The Neumann gap of a polyomino of 19 squares

· · · · · · A ·
B C · · · D E ·
· F G H · · I J
· · K L M N O ·
P Q R · S · · ·

With ∂ψ/∂n = 0 on the boundary of these 19 unit squares, the continuum −∇² has λ₁ = 0. Bound λ₂. How good are the upper bounds from its area and moments?

Bounds are rounded outwards (lower ones down, upper ones up). Widths and ratios come from the printed bounds.

Let m be the mean of ψ on a square. Over adjacent pairs, Σ(m − m′)² ≤ ∫|∇ψ|², and the variance within the squares is at most ∫|∇ψ|²/π². Adding the variances between and within them gives 1/λ₂ ≤ 1/a + 1/π², where a is the gap of the squares' graph Laplacian.

Dropping GK leaves a tree. Join every pair of squares by its path. By Cauchy–Schwarz, 19/a is at most the largest total length of the paths through one link.

link | smaller side | sizes | each side's summed distances to it | total length
LM | ADEIJMNOS | 9, 10 | 25, 25 | 9×10 + 10×25 + 9×25 = 565
MN | ADEIJNO | 7, 12 | 17, 36 | 7×12 + 12×17 + 7×36 = 540
NO | ADEIJO | 6, 13 | 11, 48 | 6×13 + 13×11 + 6×48 = 509
IO | ADEIJ | 5, 14 | 6, 61 | 5×14 + 14×6 + 5×61 = 459
HL | BCFGH | 5, 14 | 10, 44 | 5×14 + 14×10 + 5×44 = 430
GH | BCFG | 4, 15 | 6, 58 | 4×15 + 15×6 + 4×58 = 382
KL | KPQR | 4, 15 | 6, 49 | 4×15 + 15×6 + 4×49 = 346
FG | BCF | 3, 16 | 3, 73 | 3×16 + 16×3 + 3×73 = 315
EI | ADE | 3, 16 | 2, 76 | 3×16 + 16×2 + 3×76 = 308
KR | PQR | 3, 16 | 3, 64 | 3×16 + 16×3 + 3×64 = 288
CF | BC | 2, 17 | 1, 89 | 2×17 + 17×1 + 2×89 = 229
QR | PQ | 2, 17 | 1, 80 | 2×17 + 17×1 + 2×80 = 211
BC | B | 1, 18 | 0, 106 | 18 + 106 = 124
PQ | P | 1, 18 | 0, 97 | 18 + 97 = 115
AE | A | 1, 18 | 0, 93 | 18 + 93 = 111
DE | D | 1, 18 | 0, 93 | 18 + 93 = 111
IJ | J | 1, 18 | 0, 80 | 18 + 80 = 98
MS | S | 1, 18 | 0, 59 | 18 + 59 = 77

So a ≥ 19/565 and λ₂ ≥ 0.0335. The full Laplacian has the diagonal (1, 1, 2, 1, 3, 2, 3, 2, 3, 1, 3, 3, 3, 2, 2, 1, 2, 2, 1). With 0.0527 taken off it, the pivots are 0.947, 0.947, 0.892, 0.947, 0.836, 0.826, 1.74, 1.37, 1.75, 0.376, 2.13, 1.27, 2.16, 1.48, −0.164, 0.947, 0.892, 0.0025, 0.909. Only O's is negative, so a > 0.0527 and λ₂ ≥ 0.0524. From above, try a bilinear ψ with these corner values:

  ·   ·   ·   ·   ·   ·  24  24   ·
−16 −15 −15   ·   ·  23  23  23   ·
−16 −15 −14 −10  −9  23  21  20  19
  · −14 −12 −10  −6   4  13  17  19
−15 −15 −13 −11  −3   2  11  14   ·
−15 −15 −13 −13   0  −1   ·   ·   ·

Summed from A to S, ∫|∇ψ|² = (6 + 6 + 4 + 16 + 40 + 28 + 64 + 60 + 220 + 24 + 30 + 238 + 364 + 510 + 112 + 0 + 24 + 16 + 60)/6 = 911/3, ∫ψ² = (19884 + 8652 + 7834 + 18232 + 17050 + 6820 + 4792 + 2784 + 11446 + 12666 + 4776 + 2140 + 196 + 2280 + 6862 + 8100 + 7068 + 5632 + 30)/36 = 36811/9 and ∫ψ = −1/2. Without its mean, ψ gives λ₂ ≤ 0.0743. On triangles of diameter h, Crouzeix–Raviart elements with Liu's correction, and conforming linear ones, give these lower and upper bounds:

h | edges | lower | upper | width/upper | time
1 | 133 | 0.0578 | 0.0756 | 24% | 10 ms
1/2 | 494 | 0.0624 | 0.0697 | 10% | 30 ms
1/4 | 1900 | 0.0644 | 0.0674 | 4.5% | 60 ms
1/8 | 7448 | 0.0653 | 0.0665 | 1.8% | 0.4 s (also bounding λ₃ to λ₆)

From the picture's lower left corner, the centroid is (147/38, 81/38), the variances of x and y are 21433/4332 and 6385/4332, and their covariance is 258/361. So 4x + y, less its mean, gives λ₂ ≤ 0.197, which is 3.0 times the table's 0.0665. The disc of equal area (Szegő–Weinberger) gives 1.8412²π/19 ≤ 0.561, or 8.4 times.